The mixture A₆B₃ in a two-dimensional trap, with Gaussian forces

Six bosons A of mass 1 and three bosons B of mass 1 move in ℝ², each with p²/2m + ½mx² (ħ = ω = 1). A pair at distance r has V = 0.4 exp(−r²) for AA, V = −0.4 exp(−r²) for AB and V = 0.4 exp(−r²) for BB. E is the ground-state energy.

Bounds, including those on the pairs' levels, are rounded outwards (lower ones down, upper ones up). The gap and percentages come from the printed numbers.

The total mass is 6 + 3 = 9. Post's identity makes H − 1 a sum of pair terms ½wp² + ½kr² + V, with k = mm′/9 and w = (m + m′)²/(9mm′). Bazley's projection certifies their levels.
pair | number | k | w | √(wk) | first order | level ≥
AA | 15 | 1/9 | 4/9 | 0.2222 | 0.2222 + 0.1333 | 0.3327
AB | 18 | 1/9 | 4/9 | 0.2222 | 0.2222 − 0.1333 | 0.0659
BB | 3 | 1/9 | 4/9 | 0.2222 | 0.2222 + 0.1333 | 0.3327
So E ≥ 1 + 15 × 0.3327 + 18 × 0.0659 + 3 × 0.3327 = 8.1748.

The internal kinetic energy of A₆ and B₃ can be reshared, since any normalized mix of pᵢ − P/N, pⱼ − P′/N′ and two species' relative momentum is conjugate to r, with P and P′ their total momenta. A share s from N bosons of total mass M gives like pairs w = 4s/M, and n unlike pairs √w = Σ√(s(N − 1)²/Mn) + √((M + M′)²/9MM′n). A gives 0.33 (was 2/3) to AA and 0.67 (was 1/3) to AB; B gives 0.9 (was 2/3) to AB and 0.1 (was 1/3) to BB (0.29 s to optimize).
pair | w, rounded down | √(wk) | first order | level ≥
AA | 0.33 × 2/3 ≥ 0.22000 | 0.1563 | 0.1563 + 0.1662 | 0.2852
AB | [√(0.67 × 25/108) + √(0.9 × 2/27) + √(1/36)]² ≥ 0.67024 | 0.2729 | 0.2729 − 0.1157 | 0.1397
BB | 0.1 × 4/3 ≥ 0.13333 | 0.1217 | 0.1217 + 0.1909 | 0.2618
Now E ≥ 1 + 15 × 0.2852 + 18 × 0.1397 + 3 × 0.2618 = 8.5780.

From above take exp(−½Σar²), with a = 0.075 for AA, 0.15 for AB and 0.072 for BB. A pair has ⟨r²⟩ = R and ⟨exp(−r²)⟩ = (1 + R)^(−1), where R is its resistance in a network of conductances a. Modes within A have stiffness 6 × 0.075 + 3 × 0.15 = 0.9 and within B have stiffness 6 × 0.15 + 3 × 0.072 = 1.116. Energies are rounded up.
pair | R | (1/2)a(1/m + 1/m′) | (1/2)kR | ⟨V⟩ | all such pairs
AA | 2/0.9 ≈ 2.2222 | 0.07500 | 0.12346 | 0.12414 | 4.83900
AB | (5/6)/0.9 + (2/3)/1.116 + 1/2.700 ≈ 1.8937 | 0.15000 | 0.10521 | −0.13823 | 2.10564
BB | 2/1.116 ≈ 1.7921 | 0.07200 | 0.09957 | 0.14327 | 0.94452
With the centre of mass, E ≤ 8.8892.

So 8.5780 ≤ E ≤ 8.8892. The gap 0.3112 is 6.5% of the trial state's Σ|⟨V⟩| = 4.78, and resharing closed 56% of Post's. Gaussians of the unrounded widths overshoot the reshared levels by totals of 0.1785 for AA, 0.0765 for AB and 0.0547 for BB, leaving 0.0015 for the trial state's extra kinetic energy and rounding. Attraction wins, as E is below the free 9.

Changing only AB gives:
V for AB | A's share to AB | Post | reshared | upper
0.4 exp(−r²) | 0.33 | 12.977 | 12.978 | 13.247
−0.2 exp(−r²) | 0.58 | 9.683 | 9.875 | 10.097
−0.8 exp(−r²) | 0.796 | 4.634 | 5.654 | 6.202